Closed-form bounds for an open chain of 9 sites in the Hubbard model

The nine sites have one orbital each, and the eight bonds are 1–2–…–9. The Hamiltonian is H = −t Σ hᵢⱼ + U Σ nᵢ↑nᵢ↓, where hᵢⱼ = Σσ (c†ᵢσ cⱼσ + h.c.) hops along a bond. Here t = 1 and U = 2.4, so energies are in units of t.

We bracket E₀, the lowest energy of this finite lattice model with nine electrons, from the bond graph and its spectrum. Working figures are rounded, while bounds come from interval arithmetic.

Bounds are rounded outwards (lower ones down, upper ones up), and working figures to the nearest. Gaps and percentages come from the printed bounds, and a percentage after “at least” is rounded down.

The graph is bipartite, with the five sites 1, 3, 5, 7 and 9 on one sublattice and four on the other, so by Lieb's theorem the ground state has spin 1/2. Its adjacency matrix A has one zero eigenvalue, and the others are ±x, where y = x² solves y⁴ − 8y³ + 21y² − 20y + 5 = 0. So x = 1.9021, 1.6180, 1.1756 and 0.6180. Dropping the repulsion gives E₀ ≥ −2Σx ≥ −10.628.

At half filling the repulsion equals 1.2Σ(nᵢ − 1)². Shared equally among each site's bonds, it leaves 8 dimers, whose lowest states are singlets at w/2 − √(w²/4 + 4), with w the mean of 2.4/degree over the two ends.

degrees | bonds | w | energy ≥
1 and 2 | 2 | 9/5 | −1.2932
2 and 2 | 6 | 6/5 | −1.4881

These add up to −11.5150, worse than dropping the repulsion. Give each site all of its repulsion and half of each hop. Its d neighbours act as one orbital with hopping √d/2, so that star's lowest energy is 0.6 − √(0.36 + d). With two of degree 1 and seven of degree 2, E₀ ≥ −2×0.5662 − 7×0.9363 = −7.6865.

Langer and Mattis's bound splits H − 5.4 by spin, into two copies of Tσ + 0.6Σsᵢ(nᵢσ − ½), where Tσ is one spin's hopping and sᵢ = 2nᵢ,−σ − 1 = ±1 is conserved. With s the diagonal matrix of those signs, each is at least −½tr√(A² + 0.36 − 0.6(As + sA)). Changing sign on one sublattice reverses only the last term, so by concavity it can be dropped:
E₀ ≥ 5.4 − tr√(A² + 0.36) ≈ 5.4 − 2(1.9945 + 1.7257 + 1.3199 + 0.8614) − 0.6 = −7.0030, and the certified bound is E₀ ≥ −7.003.

For upper bounds, let the two spins fill the negative levels of −A with opposite staggered potentials ±Δ. At Δ = 0.6, with ω = √(x² + Δ²), each eigenvalue ±x contributes −x²/ω to the hopping energy and Δ/ω to the total staggered moment.

x | eigenvalues | ω | x²/ω | Δ/ω
1.9021 | 2 | 1.9945 | 1.8140 | 0.3008
1.6180 | 2 | 1.7257 | 1.5170 | 0.3477
1.1756 | 2 | 1.3199 | 1.0471 | 0.4546
0.6180 | 2 | 0.8614 | 0.4434 | 0.6965
0.0000 | 1 | 0.6000 | 0.0000 | 1.0000

The hopping energy is −9.6430, and the moment per site is m = 0.51102. Each site's double occupancy is (1 − mᵢ²)/4, and uneven moments only lower the total, so this spin-density wave's repulsion is at most 5.4(1 − m²) ≈ 3.9898, and E₀ ≤ −5.653. A self-consistent unrestricted determinant reaches −5.685, with |n↑ − n↓| = 0.67 (1, 9), 0.50 (3, 7), 0.48 (5), 0.47 (4, 6) and 0.45 (2, 8) on the sites in brackets.

A product of singlets puts the two-electron ground state on 2–3, 4–5, 6–7 and 8–9 (1.2 − √5.44 = −1.1324 each), and leaves one electron on site 1. The other four bonds average to zero, so E₀ ≤ −4.529.

With the unrestricted determinant, −7.003 ≤ E₀ ≤ −5.685, a gap of 23% of that state's binding energy from separate sites. A Lanczos vector over 15,876 determinants reaches −6.420, so at least 55% of that gap is on the upper side. Redoing the closed-form constructions at other U gives (with a dash where no state binds by more than 1):

U | E₀ ≥ | ≤ spin-density wave | ≤ product of singlets | gap to the best of these
0.5 | −9.684 | −9.519 | −7.062 | 1.7%
1 | −8.849 | −8.423 | −6.246 | 5.1%
2 | −7.466 | −6.356 | −4.944 | 17%
4 | −5.541 | −3.763 | −3.313 | 47%
8 | −3.492 | −1.969 | −1.888 | 77%
16 | −1.922 | −0.996 | −0.984 | –